Positive kernels for the spin-½ chain with Ising couplings 1/r², short-range XX bonds and short-range Ising bonds

Each site n ∈ ℤ has a spin Sₙ of length ½ (ħ = 1), and

H = Σₙ Σᵣ J(r) SᶻₙSᶻₙ₊ᵣ + Σₙ [0.25 (SˣₙSˣₙ₊₁ + SʸₙSʸₙ₊₁) − 0.5 SᶻₙSᶻₙ₊₁],

with J(r) = 1/r² for every r ≥ 1. Bound the ground-state energy per site, e, with no cut-off on the range.

Bounds are rounded outwards (lower ones down, upper ones up), and each term of a lower bound, such as the self-energy, is rounded down. Gaps and percentages come from the printed numbers.

For a block of ℓ adjacent spins with total spin T, let Q(ℓ) = (Tᶻ)² ≥ 0. Summed over positions, it holds each pair at distance r < ℓ with weight 2(ℓ − r), and each (Sᶻₙ)² with weight ℓ. Since J = 1, 1/4, 1/9, 1/16, 1/25, 1/36, … is convex, the numbers a(ℓ) = [J(ℓ − 1) − 2J(ℓ) + J(ℓ + 1)]/2 are positive: a(4) = 47/3600, a(5) = 37/7200, a(6) ≈ 0.00243, a(7) ≈ 0.00129, …. Per site, the sum of a(ℓ)Q(ℓ) over ℓ ≥ 4 is ½G(0) (Sᶻₙ)² + Σᵣ G(r) SᶻₙSᶻₙ₊ᵣ, where G equals J for r ≥ 3 and continues inwards along a straight line, G(2) = 23/144, G(1) = 5/24 and G(0) = 37/144. G is called a positive kernel because this operator is nonnegative. Odd blocks have half-integer spin and Q ≥ 1/4, so it is even at least (1/4)[a(5) + a(7) + …] ≥ 0.0018.

Taking that operator out of H leaves J − G = 19/24 at r = 1 and 13/144 at r = 2, the short-range terms, and the self-energy −(37/288) (Sᶻₙ)² = −37/1152. Apart from that constant, this is the sum of the translates of

K = (7/48) (Sᶻ₁Sᶻ₂ + Sᶻ₂Sᶻ₃) + (13/144) Sᶻ₁Sᶻ₃ + (1/8) (Sˣ₁Sˣ₂ + Sʸ₁Sʸ₂ + Sˣ₂Sˣ₃ + Sʸ₂Sʸ₃),

and so at least K's lowest level per site. The sectors of K begin at −0.12593 for total Sᶻ = ±½ (3 states) and 55/576 ≈ 0.095 for ±3/2 (1). So e ≥ −0.126 − 0.0322 + 0.0018 = −0.1564.

A matrix-product state of bond dimension 24, with blocks of over 49 spins bounded piecewise by Cauchy–Schwarz, gives e ≤ −0.1375. It has ⟨Q(4)⟩ = 0.26, ⟨Q(5)⟩ = 0.30, ⟨Q(6)⟩ = 0.28, ⟨Q(7)⟩ = 0.31 and ⟨Q(12)⟩ = 0.32. Its Σ a(ℓ)[⟨Q(ℓ)⟩ − min Q(ℓ)] over 4 ≤ ℓ ≤ 49 is 0.0049, which is 26% of the gap from −0.1375 down to −0.1564.

Using only blocks with ℓ ≥ 6 gives G(0), …, G(4) ≈ 0.1011, 0.0889, 0.0767, 0.0644, 0.0522, so J − G ≈ 0.9111, 0.1733, 0.0467, 0.0103. Sharing each remaining term unevenly among its copies on five spins gives

K = 0.05 Sᶻ₁Sᶻ₂ + 0.15555 Sᶻ₂Sᶻ₃ + 0.15555 Sᶻ₃Sᶻ₄ + 0.05 Sᶻ₄Sᶻ₅ + 0.05 Sᶻ₁Sᶻ₃ + 0.0733 Sᶻ₂Sᶻ₄ + 0.05 Sᶻ₃Sᶻ₅ + 0.02335 Sᶻ₁Sᶻ₄ + 0.02335 Sᶻ₂Sᶻ₅ + 0.0103 Sᶻ₁Sᶻ₅ + 0.05 (Sˣ₁Sˣ₂ + Sʸ₁Sʸ₂) + 0.075 (Sˣ₂Sˣ₃ + Sʸ₂Sʸ₃) + 0.075 (Sˣ₃Sˣ₄ + Sʸ₃Sʸ₄) + 0.05 (Sˣ₄Sˣ₅ + Sʸ₄Sʸ₅).

The sectors of K begin at −0.1337 for total Sᶻ = ±½, −0.079 for ±3/2 and 0.16035 for ±5/2. So e ≥ −0.1337 − 0.0127 (self-energy) + 0.0005 (odd blocks) − 0.0001 (rounding of the couplings) = −0.146.

Below, couplings that fit in a cluster are bounded by minimizing over density matrices with equal left and right marginals. The longer ones are each set to their least value, −0.25 J(r), or absorbed in a kernel that equals J at those distances. It is the straight line, or an optimized one that may hold any squares of weighted sums of 25 adjacent spins and reweight the odd blocks. A gap is the distance to −0.1375 as a fraction of |e| ≈ 0.1375.

spins | ΣJ beyond the cluster | bond by bond | gap | straight line | gap | optimized | gap | its time
3 | 0.39 | −0.250 | 82% | −0.1563 | 14% | −0.156 | 13% | 0.1 s
4 | 0.28 | −0.237 | 72% | −0.1563 | 14% | −0.156 | 13% | 0.1 s
5 | 0.22 | −0.200 | 45% | −0.1457 | 6.0% | −0.1454 | 5.7% | 0.2 s
6 | 0.18 | −0.195 | 42% | −0.1457 | 6.0% | −0.1454 | 5.7% | 0.2 s
7 | 0.15 | −0.180 | 31% | −0.1421 | 3.3% | −0.1420 | 3.3% | 0.4 s
8 | 0.13 | −0.178 | 29% | −0.1421 | 3.3% | −0.1420 | 3.3% | 3 s

Altogether −0.1420 ≤ e ≤ −0.1375. The lower bound comes from the table's optimized entry for seven spins, by a separate certificate that is not printed. On eight spins the optimized kernel leaves a gap of 0.0045, 9.0 times smaller than the 0.0405 from bounding far bonds one by one. The kernels there, and the uncertified means of SᶻₙSᶻₙ₊ᵣ, are:

r | J | straight-line G | optimized G | mean with the optimized G | in the trial state
0 | – | 0.042 | 0.045 | – | –
1 | 1.0 | 0.039 | 0.044 | −0.139 | −0.138
2 | 0.25 | 0.035 | 0.041 | 0.040 | 0.039
3 | 0.11 | 0.032 | 0.038 | −0.043 | −0.035
4 | 0.063 | 0.029 | 0.033 | 0.034 | 0.026
5 | 0.040 | 0.025 | 0.029 | −0.043 | −0.024
6 | 0.028 | 0.022 | 0.024 | 0.040 | 0.020
7 | 0.020 | 0.019 | 0.020 | −0.139 | −0.019